Handy–Bessis bounds for the well exp(3x) − 5 exp(x) + 3 exp(−2x) + 0.25 exp(−3x)

A particle on the whole line has H = ½p² + V, with V = exp(3x) − 5 exp(x) + 3 exp(−2x) + 0.25 exp(−3x) and ħ = m = 1. Bound the lowest level, E₀.

Bounds, including derived ones, are rounded outwards (lower ones down, upper ones up). Widths and widening factors come from the printed numbers.

In z = eˣ the potential is z³ − 5z + 3z⁻² + 0.25z⁻³, and a prime is d/dx = z d/dz. The lowest state has no node, so μₜ = ∫zᵗψ dx are the moments of a positive measure. For a test function h, (H − E)h = R with
  R = −0.5h″ + (z³ − 5z + 3z⁻² + 0.25z⁻³ − E)h.
At E = E₀, ∫Rψ dx = 0. Taking h = zᵗ for any integer t gives
  μₜ₊₃ − 5μₜ₊₁ − [0.5t² + E]μₜ + 3μₜ₋₂ + 0.25μₜ₋₃ = 0
With μ₀ = 1, in terms of E, μ₁, μ₋₁, μ₂, μ₋₂ and μ₃,
  μ₋₃ = 4E + 20μ₁ − 12μ₋₂ − 4μ₃
  μ₋₄ = 20 − 48E − 240μ₁ + 2μ₋₁ + 4Eμ₋₁ − 4μ₂ + 144μ₋₂ + 48μ₃
  μ₄ = 0.5μ₁ + Eμ₁ − 3μ₋₁ + 5μ₂ − 0.25μ₋₂
  μ₋₅ = −240 + 576E + 2876μ₁ − 4μ₋₁ − 48Eμ₋₁ + 48μ₂ − 1720μ₋₂ + 4Eμ₋₂ − 576μ₃

Their Hankel matrix must be positive, also when weighted by z. Where that fails, some h has R > 0, which the integral above forbids at E₀. At E = −1.5,
  h = z² − 10z + 30.6 − 24z⁻¹ + 6z⁻²
  h″ = 4z² − 10z − 24z⁻¹ + 24z⁻²
  R = z⁵ − 10z⁴ + 25.6z³ + 25.5z² − 157z + 168.9 − 83.75z⁻¹ + 86.3z⁻² − 64.35z⁻³ + 12z⁻⁴ + 1.5z⁻⁵
R is positive for z > 0, with minimum 0.17 at z ≈ 1.50. As h > 0 too, the local energy E + R/h exceeds E, and E₀ > −1.5 (Barta).
At E = 2,
  h = z³ − 14z² + 71.2z − 157.8 + 150.2z⁻¹ − 63z⁻² + 10z⁻³
  h″ = 9z³ − 56z² + 71.2z + 150.2z⁻¹ − 252z⁻² + 90z⁻³
  R = z⁶ − 14z⁵ + 66.2z⁴ − 94.3z³ − 149.8z² + 551z − 467.15 + 149.6z⁻¹ − 253.6z⁻² + 346.15z⁻³ − 151.45z⁻⁴ + 14.25z⁻⁵ + 2.5z⁻⁶
R is positive for z > 0, with minimum 0.16 at z ≈ 0.943. Here h changes sign at z ≈ 0.760 and 2.88. Kept only where h < 0, so that hR < 0, the test function is a trial state of energy below E, so E₀ < 2.
At E = 1.6,
  h = z⁴ − 5z³ − 40z² + 351z − 892 + 868.6z⁻¹ − 356z⁻² + 50z⁻³ + 2z⁻⁴
  h″ = 16z⁴ − 45z³ − 160z² + 351z + 868.6z⁻¹ − 1424z⁻² + 450z⁻³ + 32z⁻⁴
  R = z⁷ − 5z⁶ − 45z⁵ + 366.4z⁴ − 661.5z³ − 739.4z² + 3352.15z − 2987.05 + 1000.94z⁻¹ − 1556.65z⁻² + 2067.8z⁻³ − 870.05z⁻⁴ + 61z⁻⁵ + 18.5z⁻⁶ + 0.5z⁻⁷
R is positive for z > 0, with minimum 0.14 at z ≈ 0.916. Here h changes sign at z ≈ 0.713 and 3.11, so E₀ < 1.6.
The table has the best bounds found as more moments are used, each with an exactly checked h. Diagonalization guides the search for E. The interval's width is relative to the first excitation energy, E₁ − E₀ ≈ 5.70.

moments | matrix size | E₀ | width | seconds
z⁻³ to z³ | 4 | ≥ −2.8 | — | 0.03
z⁻⁴ to z⁴ | 5 | ≥ −2.8 | — | 0.04
z⁻⁵ to z⁵ | 6 | ≥ −1.1 | — | 0.03
z⁻⁶ to z⁶ | 7 | [−1.1, 1.7] | 0.49 | 0.04
z⁻⁷ to z⁷ | 8 | [−0.34, 1.2] | 0.27 | 0.05
z⁻⁸ to z⁸ | 9 | [−0.14, 0.42] | 0.098 | 0.06
z⁻¹⁰ to z¹⁰ | 11 | [0.082, 0.16] | 0.014 | 0.1
z⁻¹² to z¹² | 13 | [0.0972, 0.1021] | 8.6×10⁻⁴ | 0.2
z⁻¹⁴ to z¹⁴ | 15 | [0.09809, 0.09905] | 1.7×10⁻⁴ | 0.3
z⁻¹⁶ to z¹⁶ | 17 | [0.09849, 0.098603] | 2.0×10⁻⁵ | 0.3

With moments from z⁻⁸ to z⁸: leaving out the matrix weighted by z widens the interval to [−0.21, 2.1], by a factor of 4.1.

Let E* be the lowest level for V = exp(3x) − 2.5 exp(x) + 3 exp(−2x) + 0.25 exp(−3x). With test functions h,
  R = −0.5h″ + (z³ − 2.5z + 3z⁻² + 0.25z⁻³ − E)h
  μₜ₊₃ − 2.5μₜ₊₁ − [0.5t² + E]μₜ + 3μₜ₋₂ + 0.25μₜ₋₃ = 0
  μ₋₃ = 4E + 10μ₁ − 12μ₋₂ − 4μ₃
  μ₋₄ = 10 − 48E − 120μ₁ + 2μ₋₁ + 4Eμ₋₁ − 4μ₂ + 144μ₋₂ + 48μ₃
  μ₄ = 0.5μ₁ + Eμ₁ − 3μ₋₁ + 2.5μ₂ − 0.25μ₋₂
At E = 2,
  h = z² − 9z + 24.7 − 17.5z⁻¹ + 4z⁻²
  h″ = 4z² − 9z − 17.5z⁻¹ + 16z⁻²
  R = z⁵ − 9z⁴ + 22.2z³ + z² − 35.25z − 2.65 + 7z⁻¹ + 55.85z⁻² − 46.325z⁻³ + 7.625z⁻⁴ + z⁻⁵
R is positive for z > 0, with minimum 0.28 at z ≈ 1.31. Also h > 0, so E* > 2.
At E = 5,
  h = z³ − 12z² + 53z − 103.7 + 88.6z⁻¹ − 34z⁻² + 5z⁻³
  h″ = 9z³ − 48z² + 53z + 88.6z⁻¹ − 136z⁻² + 45z⁻³
  R = z⁶ − 12z⁵ + 50.5z⁴ − 83.2z³ + 40.1z² − 63.25z + 266.25 − 246.3z⁻¹ − 72.35z⁻² + 192.375z⁻³ − 79.85z⁻⁴ + 6.5z⁻⁵ + 1.25z⁻⁶
R is positive for z > 0, with minimum 0.12 at z ≈ 0.838. Here h changes sign at z ≈ 0.649 and 2.69, so E* < 5.
Moments from z⁻¹⁶ to z¹⁶ put E* in [3.517947, 3.517975], and E* − E₀ in [3.419344, 3.419485].